A two-dimensional donor with Rashba coupling, in a Zeeman field

In effective atomic units, H = ½p² + 1.5(σ_xp_y − σ_yp_x) − σ_z − 1/r, with Pauli matrices σ. Enclose E, the lowest level with J_z = L_z + σ_z/2 = −1/2, in the 2D continuum.

Bounds, including intermediate ones, are rounded outwards (lower ones down, upper ones up), and each ε up to which W ≥ 0 is proved is rounded down. Gaps and percentages come from the printed numbers.

Without the attraction, H₀ has the lowest band ½p² − √((1.5p_y)² + (1.5p_x)² + 1²). At its minimum the spin makes an angle with the field whose cosine is 4/9, and the energy is E₀ = −1.5²/2 − 1²/4.5 = −97/72.

Absorbing the coupling into a matrix gauge field costs at most (2.25 + 2.25)/2, so the diamagnetic inequality gives E ≥ −2 − 2.25 − 1 = −5.25. Giving 0.285p² to the attraction puts its lowest level in this sector, n = 1/2, at −2/0.57. Then the band of H₀ − 0.285p² starts at −1.5²/0.86 − 0.43·1²/4.5 ≥ −2.712. Together, E ≥ −6.221. From above, the trial function e^(−λr) with n, m, spin = 1/2, 0, ↓ has ⟨H⟩ = 0.5λ² − 2λ + 1, and λ = 2 gives E ≤ −1.

To prove E ≥ ε, show that H − ε has no negative eigenvalue. For a share t of the kinetic energy, write H − ε = [t(p² + λ²)/2 − 1/r] + W. The bracket is diagonal in the Sturmians, which are Coulomb functions with the common exponent λ and ⟨1/r⟩ = 1. Its entries are tλn − 1, with n = radial nodes + |m| + ½, so only the first few are negative. If W ≥ 0, then W ≥ WP(PWP)⁻¹PW for any projector P (Aronszajn), and with P on a few Sturmians that leaves a finite matrix. For one function φ, with w = ⟨s, Wφ⟩ on each Sturmian s, the determinant changes sign, so that one negative eigenvalue is lifted, if ⟨φ, Wφ⟩ + Σw²/(tλn − 1) < 0. Sturmians left out of a table have w = 0.

Take t = 0.49, λ = 2.5 and ε = −3.86. Then the band of H₀ − 0.245p² starts at −1.5²/1.02 − 0.51·1²/4.5 ≥ −2.31922. That is at least ε + tλ²/2 = −2.32875, so W ≥ 0. For the single Sturmian φ with n, m, spin = 1/2, 0, ↓,
  Wφ = [0.6375/r + 0.735 + 1.5(σ_xp_y − σ_yp_x) − σ_z]φ.
The table has each operator's element between s and φ at λ = 1. By scaling, w is their sum with the weights 0.735/2.5 = 0.294, 1.5 and −1/2.5 = −0.4, plus 0.6375 for s = φ.
s (n, m, spin) | overlap | σ_xp_y − σ_yp_x | σ_z | w | tλn − 1 | w²/(tλn − 1)
1/2, 0, ↓ | 1/2 | 0 | −1/2 | 0.9845 | −0.3875 | −2.501
3/2, 0, ↓ | −1/2 | 0 | 1/2 | −0.3470 | 0.8375 | 0.1438
3/2, −1, ↑ | 0 | −√2/2 | 0 | −1.061 | 0.8375 | 1.344
The last column and ⟨φ, Wφ⟩ = 0.9845 add up to −0.029 < 0. That lifts the bracket's only negative entry, so E ≥ −3.86.

A mixture φ = Σ c·s does better, at t = 0.44, λ = 2.5 and ε = −3.54. Then the band of H₀ − 0.22p² starts at −1.5²/1.12 − 0.56·1²/4.5 ≥ −2.13338. That covers ε + tλ²/2 = −2.165. With ⟨X⟩ for ⟨s, Xφ⟩ at λ = 2.5,
  w = ⟨s, Wφ⟩ = 1.4·n·c + 0.415⟨1⟩ + 1.5⟨σ_xp_y − σ_yp_x⟩ − ⟨σ_z⟩.
s (n, m, spin) | c | ⟨1⟩ | ⟨σ_xp_y − σ_yp_x⟩ | ⟨σ_z⟩ | w | tλn − 1 | w²/(tλn − 1)
1/2, 0, ↓ | 15 | 2.80000 | −4.94975 | −2.80000 | 7.0374 | −0.45 | −110.06
3/2, 0, ↓ | 1 | −2.0000 | 0 | 2.0000 | −0.73000 | 0.65 | 0.81985
3/2, −1, ↑ | 7 | 4.20000 | −11.3137 | 4.20000 | −4.7276 | 0.65 | 34.385
5/2, 0, ↓ | −1 | −1.4000 | 4.9497 | 1.4000 | 1.9436 | 1.75 | 2.1586
5/2, −1, ↑ | 0 | −2.42487 | −1.22474 | −2.42487 | −0.41856 | 1.75 | 0.100
7/2, 0, ↓ | 0 | 0.60000 | 0 | −0.60000 | 0.84900 | 2.85 | 0.253
7/2, −1, ↑ | 0 | 0 | 1.73205 | 0 | 2.5981 | 2.85 | 2.3685
Here Σ cw = 69.79 and the last column sums to −69.98. Their total is negative, so E ≥ −3.54.

Now P takes all Sturmians with n ≤ N. The upper bound is Rayleigh–Ritz's in the same shells, with its own λ, and both are checked in interval arithmetic.
N | functions | λ | t | lower | upper | gap/binding | seconds, given λ
1/2 | 1 | 2.7 | 0.452 | −3.85 | −1.0 | 1.3 | 0.01
3/2 | 3 | 2.4 | 0.47 | −3.595 | −3.40 | 0.090 | 0.009
5/2 | 5 | 2.6 | 0.426 | −3.5303 | −3.506 | 0.011 | 0.01
9/2 | 9 | 2.6 | 0.425 | −3.524661 | −3.52431 | 1.6e-4 | 0.01
13/2 | 13 | 2.6 | 0.425 | −3.52458870 | −3.5245847 | 1.8e-6 | 0.01
19/2 | 19 | 2.6 | 0.42 | −3.5245878724 | −3.5245878675 | 2.3e-9 | 0.009
The binding energy obeys 2.1773656452 ≤ E₀ − E ≤ 2.1773656502, and relative gaps use its lower end. The earlier lower bounds fall short of the best upper one by 79% (diamagnetic inequality), 124% (shared kinetic energy), 15% (one-function projection) and 0.71% (mixture).

Perturbation theory from −2 adds 1 at first order, and −2.25 (|m| = 1) at second order. Its total, −3.250, is above the best upper bound by 13% of the binding energy.

At N = 9/2 and λ = 2.6, a small t leaves more Sturmians with tλn < 1, and a large t makes W ≥ 0 fail sooner:
t | 1/(tλ) | W ≥ 0 is proved up to ε = | lower
0.04 | 9.62 | −1.521 | none found
0.1 | 3.85 | −1.788 | −3.5298
0.2 | 1.92 | −2.261 | −3.52548
0.425 | 0.905 | −3.521 | −3.524661
0.71 | 0.542 | −6.344 | −6.35

The best Ritz function's moments (uncertified), with the first trial's in brackets, are ⟨1/r⟩ ≈ 3.86 (4.00), ⟨r⟩ ≈ 0.510 (0.500), ⟨σ_xp_y − σ_yp_x⟩ ≈ −2.33 (0) and ⟨σ_z⟩ ≈ −0.153 (−1.00). The weights of abs(m) = 0 and 1 are 0.5766 and 0.4234.

Other levels, bounded the same way:
sector | level | lower | upper | level − E ≥ | ≤
J_z = 1/2 | 1 | −4.3783 | −4.3781 | −0.8538 | −0.8535
J_z = 3/2 | 1 | −2.1562 | −2.1561 | 1.3683 | 1.3685
J_z = −3/2 | 1 | −2.0054 | −2.0053 | 1.5191 | 1.5193

Varying the Zeeman field:
Zeeman field | E₀ | binding at least | at most
0 | −1.125 | 2.7053 | 2.7056
0.5 | −85/72 | 2.4607 | 2.4608
1 | −97/72 | 2.1773 | 2.1774
2 | −145/72 | 1.5348 | 1.5349
4 | −4 | 0.6134 | 0.6135